Two strictly correlated electrons in a super-Gaussian dot with a dome-shaped core

In the continuous plane, two electrons have a density ρ that is the sum of a part ∝ (1 − r²/4)^(3/2) for r < 2, holding 0.5, and a part ∝ exp(−r³/27), holding 1.5. Pairs at distance d repel with w = 1/d. V is the least mean repulsion of any plan, a joint distribution of the two positions with density ρ.

Bounds on the repulsion are rounded outwards (lower ones down, upper ones up). Gaps come from the printed numbers.

The distance is at most r₁ + r₂, with equality on opposite sides of the centre. Its mean is therefore at most ∫rρ ≈ 0.5·0.9817 + 1.5·2.215 ≈ 3.813, and as w is falling and convex, V ≥ w(∫rρ) ≥ 0.262. Placing the second electron at −r₁ gives V ≤ ∫ρ/(4r) ≤ 0.432. Convexity also makes it best to match small radii with large ones, since swapping partners brings two distances closer together whenever one pair has both larger radii. With N(r) the mean number within r, the optimal plan has N(r₁) = t and N(r₂) = 2 − t, for t uniform in (0, 1). The two radii meet at r = 1.73.

To bound its energy, cut t into K equal slices. Since w is convex, a pair's mean repulsion in a slice is at least w at its mean distance (Jensen), and at most the chord of w there, drawn across all distances that the positions' ranges allow (w at the least, if they are unbounded). For K = 5, with the chords from unrounded radii:
t | inner radius | outer radius | mean distance | repulsion ≥ | ≤
0 to 0.2 | 0 to 0.651 | 3.39 to ∞ | 0.42935 + 3.9277 | 0.2295 | 0.2951
0.2 to 0.4 | 0.651 to 0.949 | 2.85 to 3.39 | 0.8060 + 3.103 | 0.2558 | 0.2588
0.4 to 0.6 | 0.949 to 1.21 | 2.44 to 2.85 | 1.079 + 2.643 | 0.2686 | 0.2709
0.6 to 0.8 | 1.21 to 1.46 | 2.08 to 2.44 | 1.33 + 2.26 | 0.2785 | 0.2807
0.8 to 1 | 1.46 to 1.73 | 1.73 to 2.08 | 1.593 + 1.899 | 0.2863 | 0.2886

Averaging over the slices, with the last upper bound standing for V in gap/V:
K | V ≥ | V ≤ | gap/V | time
1 | 0.262 | 0.577 | 119% | <0.01 s
2 | 0.263 | 0.337 | 28% | <0.01 s
5 | 0.26374 | 0.27882 | 5.7% | 0.01 s
20 | 0.26397 | 0.26571 | 0.66% | 0.04 s
100 | 0.264006 | 0.264184 | 0.067% | 0.2 s
500 | 0.2640112 | 0.2640330 | 0.0083% | 0.9 s

The dual certificate is the Kantorovich potential u, with u′(r) = w′(r + f), where f is the partner's radius, and u(∞) = 0. Then u(r₁) + u(r₂) − w(d) is greatest on the plan, where it equals 0.512, so V = ∫ρu − 0.512. Uncertified values:
r | N(r) | f | w(r + f) | u(r) | u(f)
0.14 | 0.010 | 4.84 | 0.201 | 0.507 | 0.206
0.32 | 0.050 | 4.16 | 0.223 | 0.499 | 0.236
0.56 | 0.150 | 3.58 | 0.242 | 0.486 | 0.268
0.81 | 0.301 | 3.09 | 0.256 | 0.470 | 0.298
1 | 0.438 | 2.77 | 0.265 | 0.457 | 0.320
1.2 | 0.595 | 2.45 | 0.274 | 0.443 | 0.343
1.4 | 0.755 | 2.16 | 0.281 | 0.427 | 0.365
1.6 | 0.906 | 1.89 | 0.287 | 0.411 | 0.387
1.8 | 1.042 | 1.67 | 0.288 | 0.394 | 0.405
2.3 | 1.323 | 1.30 | 0.278 | 0.354 | 0.435
2.9 | 1.621 | 0.921 | 0.262 | 0.311 | 0.463
3.6 | 1.856 | 0.548 | 0.241 | 0.266 | 0.486